Chiral XY chain with a biquadratic coupling in the potential 0.4(1 − cos 2x) + 0.1(1 − cos 3x)

An infinite classical chain has planar spins at angles xᵢ, and H = Σ [W(xᵢ₊₁ − xᵢ) + V(xᵢ)], with W(d) = 1 − cos(d − a) + 0.5(1 − cos 2d) and V(x) = 0.4(1 − cos 2x) + 0.1(1 − cos 3x). Bound the least energy per site, E₀, over all configurations and mean twists, for a = 50°, 75°, 90°, 120°, 145° and 165°.

Bounds are rounded outwards (lower ones down, upper ones up) after allowing for numerical error, so even a round value can move by one in the last place. Gaps come from the printed bounds.

Give the link from x to y the energy W(y − x) + (V(x) + V(y))/2 + u(y) − u(x). For any bounded u the last two terms telescope, so the cheapest link bounds E₀ from below. The symmetry (x, y) → (−y, −x) allows an odd u, so take u = Σ bₘ sin mx, with m = 1 to n. A linear program chooses the bₘ, and interval arithmetic on a refined grid, with a bound on the curvature between its points, proves each minimum. By periodicity only |y − x − a| ≤ π matters.

For a = 50°, the trial state, from a search of periodic ones, has every x = 0°. It gives E₀ ≤ 0.35722, while states with mean steps of 51.4° and 60° lie 98% and 116% higher (such comparisons use unrounded energies, and omit rivals with periods over 7 sites, which can lie closer or slightly lower). With u = 0 a cheapest link runs from about −7° to 7°, and changes sin x by 0.24, which a chain cannot do on average. Percentages are relative to the upper bound.

n | bₘ | lower bound | gap
0 | – | 0.2678 | 25%
1 | 0.36 | 0.3321 | 7.0%
2 | 0.52, 0.12 | 0.35720 | 0.0056%

For a = 75°, the trial state has every x = 0°. It gives E₀ ≤ 0.74119, while states with mean steps of 51.4° and 60° lie 11% and 13% higher. With u = 0 a cheapest link runs from about −10° to 10°, and changes sin x by 0.35.

n | bₘ | lower bound | gap
0 | – | 0.580 | 22%
1 | 0.23 | 0.6478 | 13%
2 | 0.49, 0.24 | 0.74117 | 0.0027%

For a = 90°, the trial state takes x = 10.2°, 165.6°, 194.4°, 349.8° and repeats 360° further on, a mean step of 90°. It gives E₀ ≤ 0.89002, while states with mean steps of 72° and 102.9° lie 0.50% and 0.73% higher. With u = 0 a cheapest link runs from about −11° to 11°, and changes sin x by 0.38.

n | bₘ | lower bound | gap
0 | – | 0.8109 | 8.9%
1 | 0.187 | 0.8752 | 1.7%
2 | 0.188, 0.003 | 0.8774 | 1.4%
3 | −0.270, 0.005, 0.165 | 0.88534 | 0.53%
5 | not listed | 0.88917 | 0.096%

For a = 120°, the trial state takes x = 0°, 180° and repeats 360° further on, a mean step of 180°. It gives E₀ ≤ 0.60001, while states with mean steps of 154.3° and 144° lie 11% and 15% higher. With u = 0 a cheapest link runs from about 4° to 166°, and changes sin x by 0.17.

n | bₘ | lower bound | gap
0 | – | 0.465 | 23%
1 | 0.07 | 0.471 | 22%
2 | 0, −0.43 | 0.59999 | 0.0033%

For a = 145°, the trial state takes x = 0°, 180° and repeats 360° further on, a mean step of 180°. It gives E₀ ≤ 0.28085, while states with mean steps of 154.3° and 144° lie 67% and 95% higher. With u = 0 a cheapest link runs from about 2° to 172°, and changes sin x by 0.10.

n | bₘ | lower bound | gap
0 | – | 0.2278 | 19%
1 | 0.04 | 0.2299 | 18%
2 | 0, −0.28 | 0.28081 | 0.014%

For a = 165°, the trial state takes x = 0°, 180° and repeats 360° further on, a mean step of 180°. It gives E₀ ≤ 0.13408, while states with mean steps of 154.3° and 144° lie 190% and 267% higher. With u = 0 a cheapest link runs from about 1° to 176°, and changes sin x by 0.052.

n | bₘ | lower bound | gap
0 | – | 0.1237 | 7.7%
1 | 0.02 | 0.12411 | 7.4%
2 | 0.001, −0.124 | 0.13405 | 0.022%

The lower bounds took 3 s.